Adsorbed layer on the two-sublattice honeycomb lattice, with V₁, V₂, V₃, ε_A and ε_B

The infinite two-sublattice honeycomb lattice consists of the integer points (x, y) with x − y ≡ 1 (type A) or 2 (type B) mod 3, with metric R² = x² + xy + y². Each site has an occupation n = 0 or 1, and H = Σ V nᵢnⱼ, counting each pair once, with couplings labelled by symmetry class. A particle also costs ε_A on type A and ε_B on type B. The particles model adatoms on the fcc (A) and hcp (B) hollows of a (111) face, ignoring any lower symmetry of the substrate.

class | R² | example | pairs per site
1 | 1 | (1,0) to (0,1), A–B | 3/2
2 | 3 | (1,0) to (0,2), A–A | 3/2
3 | 4 | (1,0) to (−1,0), A–B | 3/2

Bound the least energy per site E₀ at each coverage θ from 0 to 1, for (V₁, V₂, V₃, ε_A, ε_B) = (5, 1, 2, 0, 0), (8, 3, −1, 0, 3), (10, 8, 6, 0, 1), (20, 4, 9, 0, 9), (5, 4, −4, 0, 5) and (−20, 4, 8, 5, 0).

With spatial averages θ = ⟨n⟩ and P = ⟨nᵢnⱼ⟩, the energy per site is E = (3/2)V₁P₁ + (3/2)V₂P₂ + (3/2)V₃P₃ + (1/2)ε_A θ_A + (1/2)ε_B θ_B. An inequality that holds in every state of a small cluster can be averaged over all the cluster's symmetry images. That makes it a linear constraint on these moments in any configuration, periodic or not. Below, a, b, c, … are the values on a cluster's sites, in order, and brackets give the classes of their pairs. Coexisting domains of two structures attain the chord between their points (θ, E). Kanamori's method proves a chord to be E₀ by writing E minus the chord as a sum of nonnegative terms. Overall θ = (θ_A + θ_B)/2.

For (5, 1, 2, 0, 0), E = (15/2)P₁ + (3/2)P₂ + 3P₃. A search of periodic cells suggests these structures, with moments (θ_A, θ_B, P₁, P₂, P₃):
I: the empty lattice; (0, 0, 0, 0, 0); θ = 0, E = 0
II: vacancies on type A and particles on type B; (0, 1, 0, 0, 0); θ = 1/2, E = 0
III: vacancies only at (1,0), (0,2), with periods (3,0), (0,3) (6-site √3×√3 cell); (1/3, 1, 1/3, 0, 1/3); θ = 2/3, E = 7/2
IV: vacancies only at (1,0), with periods (3,0), (0,3) (6-site √3×√3 cell); (2/3, 1, 2/3, 1/3, 2/3); θ = 5/6, E = 15/2
V: the full lattice; (1, 1, 1, 1, 1); θ = 1, E = 12

Chord I–II is exact, as E = (15/2)P₁ + (3/2)P₂ + 3P₃ ≥ 0.
On the pair a (−1,0), b (1,0) [types BA; in class 3], L₁ = ⟨(1−a)(1−b)⟩ = 1 − θ_A − θ_B + P₃ ≥ 0.
On (1,0), (0,1) [types AB; in class 1], L₂ = ⟨(1−a)(1−b)⟩ = 1 − θ_A − θ_B + P₁ ≥ 0.
Chord II–III is exact, as E − (21θ − 21/2) = 3L₁ + (15/2)L₂ + (3/2)P₂ ≥ 0.
On the equilateral triangle a (1,0), b (−1,1), c (0,2) [types AAA; all pairs in class 2], the integer N = a+b+c has ⟨N⟩ = 3θ_A and ⟨N²⟩ = 3θ_A + 6P₂, so (N−1)(N−2) ≥ 0 gives L₃ = 1 − 3θ_A + 3P₂ ≥ 0.
Chord III–IV is exact, as E − (24θ − 25/2) = 3L₁ + (15/2)L₂ + (1/2)L₃ + (3/2)(1 − θ_B) ≥ 0.
On (1,0), (0,2) [types AA; in class 2], L₄ = ⟨(1−a)(1−b)⟩ = 1 − 2θ_A + P₂ ≥ 0.
Chord IV–V is exact, as E − (27θ − 15) = 3L₁ + (15/2)L₂ + (3/2)L₄ + 3(1 − θ_B) ≥ 0.

So at chemical potential μ the ground state has θ = 1/2 for 0 < μ < 21, θ = 2/3 for 21 < μ < 24 and θ = 5/6 for 24 < μ < 27. A linear program at fixed θ also bounds E₀, starting from the range that the one-site moments leave each term alone (Fréchet's inequalities). At the θ of II, III and IV these already give E₀ ≥ 0, 7/2 and 15/2, which they attain. The L add nothing there.

For (8, 3, −1, 0, 3), E = (3/2)θ_B + 12P₁ + (9/2)P₂ − (3/2)P₃. The candidates are:
I: θ = 0, E = 0
VI: particles only at (1,0), (1,2), with periods (2,2), (−2,4) (8-site 2×2 cell); (1/4, 1/4, 0, 0, 1/4); θ = 1/4, E = 0
II: θ = 1/2, E = 3/2
III: θ = 2/3, E = 5
IV: θ = 5/6, E = 10
V: θ = 1, E = 33/2

On the sites of L₁, L₅ = ⟨a(1−b)⟩ = θ_B − P₃ ≥ 0.
Chord I–VI is exact, as E = (3/2)L₅ + 12P₁ + (9/2)P₂ ≥ 0.
On the sites of L₁, L₆ = ⟨b(1−a)⟩ = θ_A − P₃ ≥ 0.
On the centred triangle a (1,0), b (−1,1), c (0,1), d (0,2) [types AABA; ac, bc, cd in class 1; ab, ad, bd in 2], N = a+b+c+d has ⟨N⟩ = 3θ_A + θ_B and ⟨N²⟩ = 3θ_A + θ_B + 6P₁ + 6P₂, so (N−1)(N−2) ≥ 0 gives L₇ = 1 − 3θ_A − θ_B + 3P₁ + 3P₂ ≥ 0.
Chord VI–II is exact, as E − (6θ − 3/2) = (3/2)L₆ + (3/2)L₇ + (15/2)P₁ ≥ 0.
Chord II–III is exact, as E − (21θ − 9) = (15/2)L₂ + (3/2)L₆ + (3/2)L₇ ≥ 0.
Chord III–IV is exact, as E − (30θ − 15) = 12L₂ + (3/2)L₃ + (3/2)L₆ + (3/2)(1 − θ_B) ≥ 0.
Chord IV–V is exact, as E − (39θ − 45/2) = 12L₂ + (9/2)L₄ + (3/2)L₆ + 6(1 − θ_B) ≥ 0.
So θ = 1/4 for 0 < μ < 6, θ = 1/2 for 6 < μ < 21, θ = 2/3 for 21 < μ < 30 and θ = 5/6 for 30 < μ < 39. At θ = 1/2 the linear program's bound, with Fréchet's inequalities always kept, drops from 3/2 to 1/2 without L₇. No other single L matters there.

For (10, 8, 6, 0, 1), E = (1/2)θ_B + 15P₁ + 12P₂ + 9P₃. The candidates are:
I: θ = 0, E = 0
VII: particles only at (1,0), with periods (3,0), (0,3) (6-site √3×√3 cell); (1/3, 0, 0, 0, 0); θ = 1/6, E = 0
II: θ = 1/2, E = 1/2
III: θ = 2/3, E = 17/2
IV: θ = 5/6, E = 41/2
V: θ = 1, E = 73/2

Chord I–VII is exact, as E = (1/2)θ_B + 15P₁ + 12P₂ + 9P₃ ≥ 0.
Chord VII–II is exact, as E − ((3/2)θ − 1/4) = (1/4)L₇ + (57/4)P₁ + (45/4)P₂ + 9P₃ ≥ 0.
Chord II–III is exact, as E − (48θ − 47/2) = 9L₁ + (57/4)L₂ + (1/4)L₇ + (45/4)P₂ ≥ 0.
Chord III–IV is exact, as E − (72θ − 79/2) = 9L₁ + 15L₂ + 4L₃ + (23/2)(1 − θ_B) ≥ 0.
Chord IV–V is exact, as E − (96θ − 119/2) = 9L₁ + 15L₂ + 12L₄ + (47/2)(1 − θ_B) ≥ 0.
So θ = 1/6 for 0 < μ < 3/2, θ = 1/2 for 3/2 < μ < 48, θ = 2/3 for 48 < μ < 72 and θ = 5/6 for 72 < μ < 96. At θ = 1/2 the linear program's bound drops from 1/2 to 1/3 without L₇. No other single L matters there.

For (20, 4, 9, 0, 9), E = (9/2)θ_B + 30P₁ + 6P₂ + (27/2)P₃. The candidates are:
I: θ = 0, E = 0
VII: θ = 1/6, E = 0
VIII: particles only at (1,0), (0,2), with periods (3,0), (0,3) (6-site √3×√3 cell); (2/3, 0, 0, 1/3, 0); θ = 1/3, E = 2
II: θ = 1/2, E = 9/2
III: θ = 2/3, E = 19
IV: θ = 5/6, E = 71/2
V: θ = 1, E = 54

Chord I–VII is exact, as E = (9/2)θ_B + 30P₁ + 6P₂ + (27/2)P₃ ≥ 0.
Chord VII–VIII is exact, as E − (12θ − 2) = (1/2)L₃ + (3/2)L₇ + (51/2)P₁ + (27/2)P₃ ≥ 0.
On (1,0), (0,1), (0,2) [types ABA; ab, bc in 1; ac in 2], (a+b+c−1)(a+b+c−2) ≥ 0 gives L₈ = 1 − 2θ_A − θ_B + 2P₁ + P₂ ≥ 0.
Chord VIII–II is exact, as E − (15θ − 3) = (3/2)L₇ + (3/2)L₈ + (45/2)P₁ + (27/2)P₃ ≥ 0.
Chord II–III is exact, as E − (87θ − 39) = (27/2)L₁ + (45/2)L₂ + (3/2)L₇ + (3/2)L₈ ≥ 0.
Chord III–IV is exact, as E − (99θ − 47) = (27/2)L₁ + 30L₂ + 2L₃ + (3/2)(1 − θ_B) ≥ 0.
Chord IV–V is exact, as E − (111θ − 57) = (27/2)L₁ + 30L₂ + 6L₄ + (15/2)(1 − θ_B) ≥ 0.
So θ = 1/6 for 0 < μ < 12, θ = 1/3 for 12 < μ < 15, θ = 1/2 for 15 < μ < 87, θ = 2/3 for 87 < μ < 99 and θ = 5/6 for 99 < μ < 111. At θ = 1/2 the linear program's bound drops from 9/2 to 33/8 without L₈. No other single L matters there.

For (5, 4, −4, 0, 5), E = (5/2)θ_B + (15/2)P₁ + 6P₂ − 6P₃. The candidates are:
I: θ = 0, E = 0
VI: θ = 1/4, E = −7/8
IX: particles only where x + y ≡ 0 mod 2 (4-site cell); (1/2, 1/2, 1/6, 1/6, 1/2); θ = 1/2, E = 1/2
X: vacancies only at (1,0), (1,2), with periods (2,2), (−2,4) (8-site 2×2 cell); (3/4, 3/4, 1/2, 1/2, 3/4); θ = 3/4, E = 33/8
IV: θ = 5/6, E = 11/2
V: θ = 1, E = 10

Chord I–VI is exact, as E + (7/2)θ = (17/4)L₅ + (7/4)L₆ + (15/2)P₁ + 6P₂ ≥ 0.
On (0,−1), (1,0), (0,1) [types AAB; bc in 1; ab in 2; ac in 3], (b+c−a)(b+c−a−1) ≥ 0 gives L₉ = θ_A + P₁ − P₂ − P₃ ≥ 0.
Chord VI–IX is exact, as E − ((11/2)θ − 9/4) = 2L₅ + (13/4)L₆ + (9/4)L₇ + (3/4)L₉ ≥ 0.
On the sites of L₇, N = a+b+c+d has ⟨N⟩ = 3θ_A + θ_B and ⟨N²⟩ = 3θ_A + θ_B + 6P₁ + 6P₂, so (N−2)(N−3) ≥ 0 gives L₁₀ = 3 − 6θ_A − 2θ_B + 3P₁ + 3P₂ ≥ 0.
On a (1,−1), b (1,0), c (2,0), d (0,1), e (0,2) [types BABBA], add these lines, whose means follow the arrows:
  −2b → −2θ_A
  c − 2(a + d) → −3θ_B
  3de + ab + bc + bd → 6P₁
  −3ce → −3P₃
  ac + ad − 2cd → 0, in a further class 2′, with R² = 3
Over 2⁵ states the least sum is −3, so L₁₁ = 3 − 2θ_A − 3θ_B + 6P₁ − 3P₃ ≥ 0.
Chord IX–X is exact, as E − ((29/2)θ − 27/4) = (21/4)L₆ + 2L₁₀ + (1/4)L₁₁ ≥ 0.
Chord X–IV is exact, as E − ((33/2)θ − 33/4) = (9/4)L₂ + (3/4)L₄ + 6L₆ + (7/4)L₁₀ ≥ 0.
Chord IV–V is exact, as E − (27θ − 17) = (15/2)L₂ + 6L₄ + 6L₆ + (7/2)(1 − θ_B) ≥ 0.
So θ = 1/4 for −7/2 < μ < 11/2, θ = 1/2 for 11/2 < μ < 29/2, θ = 3/4 for 29/2 < μ < 33/2 and θ = 5/6 for 33/2 < μ < 27.

For (−20, 4, 8, 5, 0), E = (5/2)θ_A − 30P₁ + 6P₂ + 12P₃. The candidates are:
I: θ = 0, E = 0
XI: particles only where x − y ≡ 1, 2 mod 6 (4-site cell); (1/2, 1/2, 1/3, 1/6, 0); θ = 1/2, E = −31/4
XII: vacancies only where 4x − y ≡ 1, 2, 7, 19 mod 21 (14-site √7×√7 cell); (4/7, 6/7, 4/7, 2/7, 3/7); θ = 5/7, E = −62/7
V: θ = 1, E = −19/2

On the sites of L₈, (a−b+c)(a−b+c−1) ≥ 0 gives L₁₂ = θ_B − 2P₁ + P₂ ≥ 0.
On the sites of L₉, (a−b+c)(a−b+c−1) ≥ 0 gives L₁₃ = θ_A − P₁ − P₂ + P₃ ≥ 0.
On the sites of L₇, N = a+b−c+d has ⟨N⟩ = 3θ_A − θ_B and ⟨N²⟩ = 3θ_A + θ_B − 6P₁ + 6P₂, so N(N−1) ≥ 0 gives L₁₄ = θ_B − 3P₁ + 3P₂ ≥ 0.
Chord I–XI is exact, as E + (31/2)θ = (7/2)L₁₂ + (41/4)L₁₃ + (17/4)L₁₄ + (7/4)P₃ ≥ 0.
On the sites of L₁₁, add:
  2b → 2θ_A
  2d − (a + c) → 0
  −(ab + bc + bd) − 3de → −6P₁
  3ce → 3P₃
  ac + ad − 2cd → 0, in class 2′
Over 2⁵ states the least sum is −1, so L₁₅ = 1 + 2θ_A − 6P₁ + 3P₃ ≥ 0.
Chord XI–XII is exact, as E − (−(31/6)θ − 31/6) = (7/4)L₁ + (7/2)L₁₂ + (5/6)L₁₄ + (41/12)L₁₅ ≥ 0.
On the sites of L₂, L₁₆ = ⟨a(1−b)⟩ = θ_A − P₁ ≥ 0.
Chord XII–V is exact, as E − (−(9/4)θ − 29/4) = (39/8)L₁ + 6L₁₂ + (19/8)L₁₅ + (15/4)L₁₆ ≥ 0.
So θ = 1/2 for −31/2 < μ < −31/6 and θ = 5/7 for −31/6 < μ < −9/4. At θ = 1/2 the linear program's bound drops from −31/4 to −81/10 without L₁₂ and −47/6 without L₁₄. No other single L matters there.

The searches whose results were kept took 0.7 s.